Ising triangular-lattice fragment of seven spins with a staggered mode

With Pauli matrices X, Y, Z, and no cut-off on the quanta, whose energy is the unit,
H = h + a†a + gV(a + a†), g = 0.3,
h = 0.5(X₁ + X₂ + X₃ + X₄ + X₅ + X₆ + X₇) − 0.5(Z₁Z₂ + Z₁Z₃ + Z₂Z₃ + Z₂Z₄ + Z₄Z₅ + Z₅Z₆ + Z₅Z₇ + Z₆Z₇),
V = Z₁ − Z₂ − Z₃ + Z₄ − Z₅ + Z₆ + Z₇.
Enclose the lowest energy E.

Bounds are rounded outwards (lower ones down, upper ones up). Gaps come from the printed numbers.

h has the lowest level −4.870. With |A|² = A†A, dropping |a + gV|² leaves h − 0.09V² ≥ −5.254, where
V² = 7 − 2(Z₁Z₂ + Z₁Z₃ − Z₁Z₄ + Z₁Z₅ − Z₁Z₆ − Z₁Z₇ − Z₂Z₃ + Z₂Z₄ − Z₂Z₅ + Z₂Z₆ + Z₂Z₇ + Z₃Z₄ − Z₃Z₅ + Z₃Z₆ + Z₃Z₇ + Z₄Z₅ − Z₄Z₆ − Z₄Z₇ + Z₅Z₆ + Z₅Z₇ − Z₆Z₇).
The bound ignores the commutators
C = [h, V] = −i(Y₁ − Y₂ − Y₃ + Y₄ − Y₅ + Y₆ + Y₇),
D = [V, C] = −2(X₁ + X₂ + X₃ + X₄ + X₅ + X₆ + X₇),
C†C = 7 − 2(Y₁Y₂ + Y₁Y₃ − Y₁Y₄ + Y₁Y₅ − Y₁Y₆ − Y₁Y₇ − Y₂Y₃ + Y₂Y₄ − Y₂Y₅ + Y₂Y₆ + Y₂Y₇ + Y₃Y₄ − Y₃Y₅ + Y₃Y₆ + Y₃Y₇ + Y₄Y₅ − Y₄Y₆ − Y₄Y₇ + Y₅Y₆ + Y₅Y₇ − Y₆Y₇).

Eigenstates have ⟨[H, Va]⟩ = ⟨(C − V)a − gV²⟩ = 0. Adding cg times this and its adjoint turns the square into |a + g(1 − c)V − gcC|², and leaves h − g²[(1 + c²)V² − c(1 − c)D + c²C†C]. Its lowest level, a lower bound on E for any c, is at least −5.189 at c = 0.1, −5.172 at 0.15, −5.166 at 0.2, −5.171 at 0.25 and −5.187 at 0.3 (near the best of eleven values tried, 60 ms in all). For c = 0.2 the operator is
h − 0.0936V² + 0.0144D − 0.0036C†C = −0.6804 + 0.4712(X₁ + X₂ + X₃ + X₄ + X₅ + X₆ + X₇) + 0.0072(Y₁Y₂ + Y₁Y₃ − Y₁Y₄ + Y₁Y₅ − Y₁Y₆ − Y₁Y₇ − Y₂Y₃ + Y₂Y₄ − Y₂Y₅ + Y₂Y₆ + Y₂Y₇ + Y₃Y₄ − Y₃Y₅ + Y₃Y₆ + Y₃Y₇ + Y₄Y₅ − Y₄Y₆ − Y₄Y₇ + Y₅Y₆ + Y₅Y₇ − Y₆Y₇) − 0.3128(Z₁Z₂ + Z₁Z₃ + Z₂Z₄ + Z₄Z₅ + Z₅Z₆ + Z₅Z₇) − 0.1872(Z₁Z₄ − Z₁Z₅ + Z₁Z₆ + Z₁Z₇ + Z₂Z₅ − Z₂Z₆ − Z₂Z₇ − Z₃Z₄ + Z₃Z₅ − Z₃Z₆ − Z₃Z₇ + Z₄Z₆ + Z₄Z₇) − 0.6872(Z₂Z₃ + Z₆Z₇).

The adiabatic bound works with the coordinate q = (a + a†)/2 instead. The zero-point energy of an oscillator of frequency κ gives a†a ≥ (1 − κ²)q² − (1 − κ)/2, and what is left can be minimized at each q. The lowest level of h + 0.6qV is concave in q, so it lies above its chords, and its slope is at most 4.2 in size. At q = 0, ±0.4, …, ±2.8 it is at least −4.87, −5.075, −5.521, −6.218, −7.087, −8.126, −9.337, −10.703. With κ = 0.35 the worst piece is −4.127 − 1.7425q + 0.8775q² − 0.325, at q ≈ 0.993, so E ≥ −5.318. A finer and wider grid gives −5.291 at κ = 0.3, and a coherent state at q = 0.4 gives E ≤ −4.914.

Ritz gives −4.992 with 1 quantum, −5.034 with 2, −5.0618 with 4 and −5.066540 with 8. From below, E ≥ x if every 128×128 pivot Fₙ = h + n − x − (n + 1)g²VFₙ₊₁⁻¹V is positive, where a completed square shows Fₙ ≥ n/2 for large n. With that and Ritz at 27 quanta, E is in [−5.0665819, −5.0665818] (0.5 s). Relative to the shift from h's level (≈ 0.197) the gaps are 95% (square), 50% (commutator) and 114% (adiabatic).

uncertified means | h | V² | D | C†C
lowest level at c = 0 | −4.55 | 7.86 | 9.74 | 5.76
at c = 0.2 | −4.53 | 8.05 | 9.39 | 5.79
Ritz state, with ⟨a†a⟩ ≈ 0.34 | −4.57 | 6.42 | 8.54 | 8.12

As g varies, with the lower bounds on the left:
g | square | commutator (c) | adiabatic (κ) | E | coherent state
0.075 | −4.885 | −4.881 (0.2) | −4.906 (0.94) | [−4.878, −4.877] | −4.869
0.15 | −4.934 | −4.914 (0.2) | −4.979 (0.85) | [−4.901, −4.900] | −4.869
0.225 | −5.033 | −4.986 (0.2) | −5.087 (0.65) | [−4.950, −4.949] | −4.876
0.3 | −5.254 | −5.166 (0.2) | −5.291 (0.3) | [−5.067, −5.066] | −4.914
0.45 | −8.452 | −8.436 (0.03) | −8.837 (0.05) | [−8.359, −8.358] | −8.335
0.6 | −15.880 | −15.874 (0.02) | −16.340 (0) | [−15.843, −15.842] | −15.833